Bose–Hubbard model on the tetragonal lattice at filling 1/3

Each site of the infinite tetragonal lattice (square layers directly above one another) holds any number of bosons, n = b†b. A site has 4 in-plane bonds and 2 interlayer bonds.
H = −Σ_in-plane K_ij − 2 Σ_interlayer K_ij + Σ u_i, with K_ij = b_i†b_j + h.c. and u = 15n(n − 1).
Bound e, the lowest energy per site at mean density ⟨n⟩ = 1/3.

Bounds and percentage ranges are rounded outwards (lower ends down, upper ends up). Gaps and other percentages come from the printed numbers.

Anderson's bound writes H as a sum of overlapping cluster Hamiltonians h, each at least its lowest level. A chemical potential handles the density: replacing u by v = u + 8n shifts e by 8/3. Each h conserves N = Σ n, so small N can be diagonalized (levels at or near the minimum are rounded down, to certified floors). For the tail of large N, h is bounded by a sum of one-site floors, since ±K_ij ≤ n_i + n_j.
An in-plane bond has h = −K₁₂ + (1/8)(v₁ + v₂). On |1, 1⟩, |2, 0⟩ (symmetrized) it is [2, −2; −2, 23/4]. For N = 0…2 the lowest levels are 0, −0.0001, 1.134. For whole n the floor is 1.875n² − 1.875n ≥ 0 on each end, so h ≥ 0 for all N.
An interlayer bond has 2 times the h of an in-plane bond.
So e ≥ −8/3 + 2 × (−0.0001) − 0.0002 ≥ −2.668.

For the star of bonds around a site, let h be 0.52u + 2.53n at the centre, plus the mean of 0.26u + 0.92n − 2K over its 4 in-plane neighbours, plus the mean of 0.22u + 1.16n − 2K over its 2 interlayer neighbours. For N = 0…8 the lowest levels are 0, −0.543, −0.7363, −0.7365, −0.572, −0.227, 0.385, 1.567, 3.25. For whole n the floor is 7.8n² − 9.27n ≥ 2n − 3.47 on the centre, 0.975n² − 1.245n ≥ 2n − 2.59 on each of 4 tips and 1.65n² − 2.07n ≥ 2n − 2.42 on each of 2 tips, so h ≥ 2N − 18.67, which is at least −0.67 from N = 9 on. The stars add up to H with u replaced by u + 4.61n, so e ≥ −461/300 − 0.7365 ≥ −2.274.

Trial states bound e from above. The best Gutzwiller product of one-site states that was found has probabilities P(0), P(1), … ≈ 0.674, 0.319, 0.007, <0.001, … with |⟨b⟩| = 0.53. From its unrounded amplitudes, on-site energy 0.2122 and hopping −2.2588 give e ≤ −2.046. Products of clusters of 2 sites, holding 1/2 of the interlayer bonds, give −2.064. Those of 4 sites, holding 3/4 of the interlayer bonds, give −2.074.

In the table, a cluster's bonds first have equal weights within a class, each with its share of its ends. Then each u, n and bond gets its own weight. The chemical potential is optimized for every entry. Sectors up to the listed N are certified one by one, on symmetric states, which hold the lowest level by Perron–Frobenius. A double star is a bond and every bond that touches it. Gaps from the reweighted bounds to −2.074 are relative to T = 2.27, the size of the hopping energy in the cluster product.
clusters | sites | N ≤ | states in the largest sector | e ≥ (equal) | e ≥ (reweighted) | gap | seconds
bonds | 2, 2 | 24 | 13 | −2.667 | −2.667 | 26% | 0.3
4-rings | 4, 4 | 5 | 14 | −2.457 | −2.409 | 15% | 0.2
stars | 7 | 8 | 267 | −2.285 | −2.274 | 8.8% | 0.4
double stars | 12, 12 | 15 | 152481 | −2.240 | −2.214 | 6.2% | 110

Once averaged over the lattice's symmetries, a state has the same ⟨n⟩, ⟨u⟩ and ⟨K⟩ throughout each class, and reweighting exploits that. The optimum of the equally weighted double stars has these uncertified averages:
part | averages | its best share of the class's u or K
α: 2 sites of degree 6 | ⟨n⟩ = 0.33, ⟨u⟩ = 0.145 | 0.01
β: 6 sites of degree 1 | ⟨n⟩ = 0.33, ⟨u⟩ = 0.135 | <0.01
γ: 4 sites of degree 1 | ⟨n⟩ = 0.34, ⟨u⟩ = 0.123 | <0.01
1 in-plane bond α–α | ⟨K⟩ = 0.45 | <0.01
6 in-plane bonds α–β | ⟨K⟩ = 0.59 | 0.01
4 interlayer bonds α–γ | ⟨K⟩ = 0.63 | 0.01
δ: 2 sites of degree 6 | ⟨n⟩ = 0.33, ⟨u⟩ = 0.153 | 0.63
ε: 8 sites of degree 1 | ⟨n⟩ = 0.33, ⟨u⟩ = 0.146 | 0.25
ζ: 2 sites of degree 1 | ⟨n⟩ = 0.34, ⟨u⟩ = 0.127 | 0.11
8 in-plane bonds δ–ε | ⟨K⟩ = 0.59 | 0.99
1 interlayer bond δ–δ | ⟨K⟩ = 0.54 | 0.52
2 interlayer bonds δ–ζ | ⟨K⟩ = 0.62 | 0.47
After reweighting, ⟨u⟩ = 0.129 to 0.153 on sites, ⟨K⟩ = 0.58 on in-plane bonds and ⟨K⟩ = 0.60 on interlayer bonds. Leaving the weights of n, of u or of the bonds unoptimized gives −2.223, −2.220 or −2.240. With all weights free, also making equivalent sites agree on every P(n) up to n = 4 adds nothing visible. Thus −2.214 ≤ e ≤ −2.074, and the Gutzwiller bound is too high by 1.2% to 7.5% of T.

With the hopping scaled by s, using reweighted stars:
s | e ≥ | Gutzwiller e ≤ | its largest |⟨b⟩|
1/4 | −0.535 | −0.463 | 0.49
1/2 | −1.096 | −0.962 | 0.51
3/4 | −1.677 | −1.492 | 0.52
5/4 | −2.882 | −2.620 | 0.54
3/2 | −3.501 | −3.209 | 0.55
2 | −4.758 | −4.420 | 0.55
As e is concave in s, the true hopping energy at s = 1 is at least (−4.758 + 2.074)/1 = −2.684 and at most (−2.074 + 0.535)/0.75 = −2.052.